How much charge puts FBe¹²⁺'s 1sσ level at −50?

An electron in ℝ³ has H = −½Δ − λ(9/r_A + 4/r_B) in atomic units, with A and B fixed 0.4 apart. 1sσ is the lowest level with axial angular momentum 0. We enclose the coupling λ at which its energy is −50.

Bounds are rounded outwards (lower ones down, upper ones up), and the denominator ⟨P·WP⟩ is rounded down. Gaps come from the printed bounds.

Put ξ = (r_A+r_B)/0.4, η = (r_B−r_A)/0.4 and ψ = e^(−2ξ)P(ξ,η). Times 2r_Ar_B, the equation becomes LP = λWP, with W = 5.2ξ + 2η ≥ 3.2 and
LP = −(ξ²−1)(P_ξξ − 4P_ξ) − 2ξ(P_ξ − 2P) − (1−η²)(P_ηη − 4P) + 2ηP_η.
L is symmetric for the weight e^(−4ξ), under which ξ and η are independent, with ⟨ξ⟩ = 5/4, ⟨ξ²⟩ = 13/8, ⟨ξ³⟩ = 71/32, ⟨ξ⁴⟩ = 103/32, ⟨η²⟩ = 1/3, ⟨η⁴⟩ = 1/5, ⟨η⁶⟩ = 1/7, ⟨η⁸⟩ = 1/9, ⟨η¹⁰⟩ = 1/11 and ⟨η¹²⟩ = 1/13.

λ is the lowest eigenvalue of this problem, and Temple's bound needs a floor ρ under the second. The values of 1/λ are the eigenvalues of the attraction relative to −½Δ + 50. For one charge Z they are (1/10)Z times 1 (once), 1/2, 1/3, …, from hydrogen's levels at m = 0. By Weyl's inequality, the sum's second is at most A's second plus B's first. So 1/λ₂ ≤ (9/10)(1/2) + (2/5)(1), and ρ = 20/17 will do. Adding the two top ones already gives λ ≥ 10/13.

L acts as
L(1) = 4 + 4ξ − 4η²,
L(η) = 6η + 4ξη − 4η³,
L(η²) = −2 + 10η² + 4ξη² − 4η⁴,
L(η³) = −6η + 16η³ + 4ξη³ − 4η⁵,
L(ξη⁴) = −12ξη² − 4η⁴ + 22ξη⁴ + 8ξ²η⁴ − 4ξη⁶,
so P = 4 + 5η + 5η² + 3η³ + ξη⁴ has LP = 6 + 16ξ + 12η + 20ξη + 34η² + 8ξη² + 28η³ + 12ξη³ − 24η⁴ + 22ξη⁴ − 12η⁵ + 8ξ²η⁴ − 4ξη⁶ and WP = 20.8ξ + 8η + 26ξη + 10η² + 26ξη² + 10η³ + 15.6ξη³ + 6η⁴ + 5.2ξ²η⁴ + 2ξη⁵.
Then ⟨P·LP⟩/⟨P·WP⟩ ≈ 418.723/421.640, the mean, is between 0.993 and 0.9931, so λ ≤ 0.9931. The residual f = LP − 0.99WP is
6 − 4.592ξ + 4.08η − 5.74ξη + 24.1η² − 17.74ξη² + 18.1η³ − 3.444ξη³ − 29.94η⁴ + 22ξη⁴ − 12η⁵ + 2.852ξ²η⁴ − 1.98ξη⁵ − 4ξη⁶.
Averaged over η, f² is about 102.87 − 170.39ξ + 79.654ξ² − 7.8252ξ³ + 0.90377ξ⁴, and its exact coefficients give ⟨f²⟩ ≤ 4.87. The variance is at most ⟨f²/W⟩/⟨P·WP⟩, and W ≥ 3.2 puts that under 4.87/(3.2×421.640) ≤ 0.00361. Temple's bound, mean − variance/(ρ − mean), is λ ≥ 0.993 − 0.00361/(20/17 − 0.9931) ≥ 0.973.

Goerisch's device recovers what W ≥ 3.2 wastes: for any polynomial w, ⟨f²/W⟩ ≤ 2⟨fw⟩ − ⟨Ww²⟩ + ⟨(f−Ww)²⟩/3.2. From 1.53 at w = 0, the best w of degrees (0,1) in ξ and η gives 1.42 (λ ≥ 0.9746), (1,2) gives 0.837 (λ ≥ 0.9821), (1,4) gives 0.728 (λ ≥ 0.9835), (2,6) gives 0.637 (λ ≥ 0.9847) and (4,8) gives 0.631 (λ ≥ 0.9848).

At w = 0, dropping any term but the 4 from 4 + 5η + 5η² + 3η³ + ξη⁴ leaves [0.21, 1.08] without 5η, [0.43, 1.04] without 5η², [0.80, 1.01] without 3η³ and [0.944, 0.995] without ξη⁴.

Lehmann's method maximizes Temple's bound over all P of given degrees in ξ and η, still with ρ = 20/17. The small w has the same degrees as P, and the large w, which the gap refers to, one more in ξ and two more in η. Each row raises whichever degree turns out to help more.
degrees | λ ≥ (small w) | λ ≥ (large w) | λ ≤ | gap/λ | time
(0,0) | none | none | 1.180 | – | 2 ms
(0,1) | 0.145 | 0.587 | 1.052 | 47% | 3 ms
(0,2) | 0.857 | 0.922 | 1.001 | 8.0% | 4 ms
(0,3) | 0.956 | 0.975 | 0.994 | 1.9% | 6 ms
(0,4) | 0.9738 | 0.9851 | 0.9928 | 0.78% | 8 ms
(1,4) | 0.98991 | 0.99071 | 0.99162 | 0.092% | 30 ms
(1,5) | 0.99116 | 0.99140 | 0.99159 | 0.019% | 40 ms
(2,5) | 0.991486 | 0.991526 | 0.991571 | 0.0045% | 80 ms
(2,6) | 0.9915497 | 0.9915612 | 0.9915692 | 0.00081% | 0.1 s

By scaling, charges 9 and 4 at the distance 0.4λ have the energy (−50)/λ². By the virial theorem, distance times energy falls as they part, so FBe¹²⁺ at 0.4 has 1sσ below (−50)/0.99157 ≤ −50.42.